One qubit and one mode with anisotropic coupling

With Pauli matrices X, Y, Z and an untruncated oscillator a, in units of a's quantum,
H = 1.5Z + a†a + [(0.5X + 0.25iY)a† + h.c.].
Bound the ground energy E from below, by sums of squares and by constraints on the ground state's moments.

Bounds are rounded outwards (lower ones down, upper ones up). Gaps and percentages come from the printed numbers, unless stated otherwise.

H is real and commutes with Z(−1)^(a†a). A Ritz state with up to 6 quanta gives E ≤ −1.63817316, which is S ≈ 0.138 below the uncoupled level at −1.500. Dropping the square A†A with A = 0.5X + 0.25iY + a leaves −0.3125 + 1.75Z, so E ≥ −2.0625, a gap of 3.1 S.

Any other squares A†A may be dropped too, if what remains acts on the qubit alone. Letting A combine a, a† and qubit operators of the same symmetry gives −1.6459, closing 98% of that gap. Further terms in A, the best pair first:
Za and Za†: −1.638258, 99.98% closed.

Pruned and rounded, such a certificate is H = R + Σ Qᵢⱼvᵢ†vⱼ, with Q positive semidefinite and given by its lower triangle:
v = (X, iY, a, a†),
Q = [0.8; −0.75, 0.75; 0.22, −0.03, 0.89; 0.28, −0.28, 0, 0.11].
Expanding reproduces H's terms with oscillators, here up to adjoints:
Xa: 0.22 + 0.28 = 0.5
iYa: 0.03 − 0.28 = −0.25
a†a: 0.89 + 0.11 = 1
What remains is R = −1.66, so E ≥ −1.66. This short version closes 95% of the first gap.

Allowing every A that is linear in the oscillator is the same as minimizing ⟨H⟩ over moments of degree 2 with all ⟨A†A⟩ ≥ 0, and gives −1.638258. An eigenstate also has ⟨[H, O]⟩ = 0, which that optimum violates. For example, with shares from unrounded bounds:
[H, Xa] = −0.5 + 0.25Z − Xa + 3iYa − 0.5(Za² − Za†a) has the mean 0.0019. Imposed alone, it closes 1.1% of what is left.
[H, iYa] = 0.25 − 0.5Z + 3Xa − iYa − Za² − Za†a has the mean 0.0019. Imposed alone, it closes under 1% of what is left.
A ground state has ⟨O†[H, O]⟩ ≥ 0 as well, since O cannot lower its energy. One case limits the fourth moment:
O = a²: ⟨Xa†²a + 0.5iYa†²a + 2a†²a²⟩ ≤ 0.

In the table O runs over the products whose commutator fits the degree, and ⟨Oᵢ†[H, Oⱼ]⟩ is a positive matrix.
constraints | moments | lower bound | gap/S | time
degree 2: squares | 7 | −1.638258 | 6.1e-4 | 10 ms
and [H, O] | 7 | −1.638213 | 2.9e-4 | 10 ms
and O†[H, O] | 7 | −1.638213 | 2.9e-4 | 20 ms
degree 4: squares alone | 17 | −1.638258 | 6.1e-4 | 20 ms
and O†[H, O] for O = a² | 17 | −1.63817323 | 5.1e-7 | 20 ms
and [H, O] | 17 | −1.63817321 | 3.6e-7 | 20 ms
and O†[H, O] | 17 | −1.63817317* | 7.2e-8 | 20 ms
*Proved, but the solver was too inaccurate to tell whether these constraints give more.
Squares of degree 4 alone gain nothing, as their quartic terms cannot cancel. The solver's residuals are bounded with the ground state's ‖aᵏψ‖ ≤ 0.75ᵏ, which follows from taking those powers for O. Maximizing ⟨H⟩ under the last row's constraints gives E ≤ −1.6381731 with no trial state.

With ⟨H⟩ held below the Ritz bound, the sixth row encloses these moments of the equal mixture of ground states:
moment | first row's optimum (uncertified) | proved
⟨Z⟩ | −0.934 | [−0.9344, −0.9343]
⟨Xa⟩ | −0.188 | [−0.1873, −0.1872]
⟨iYa⟩ | 0.169 | [0.1695, 0.1696]
⟨a²⟩ | 0.052 | [0.0512, 0.0513]
⟨a†a⟩ | 0.036 | [0.0353, 0.0354]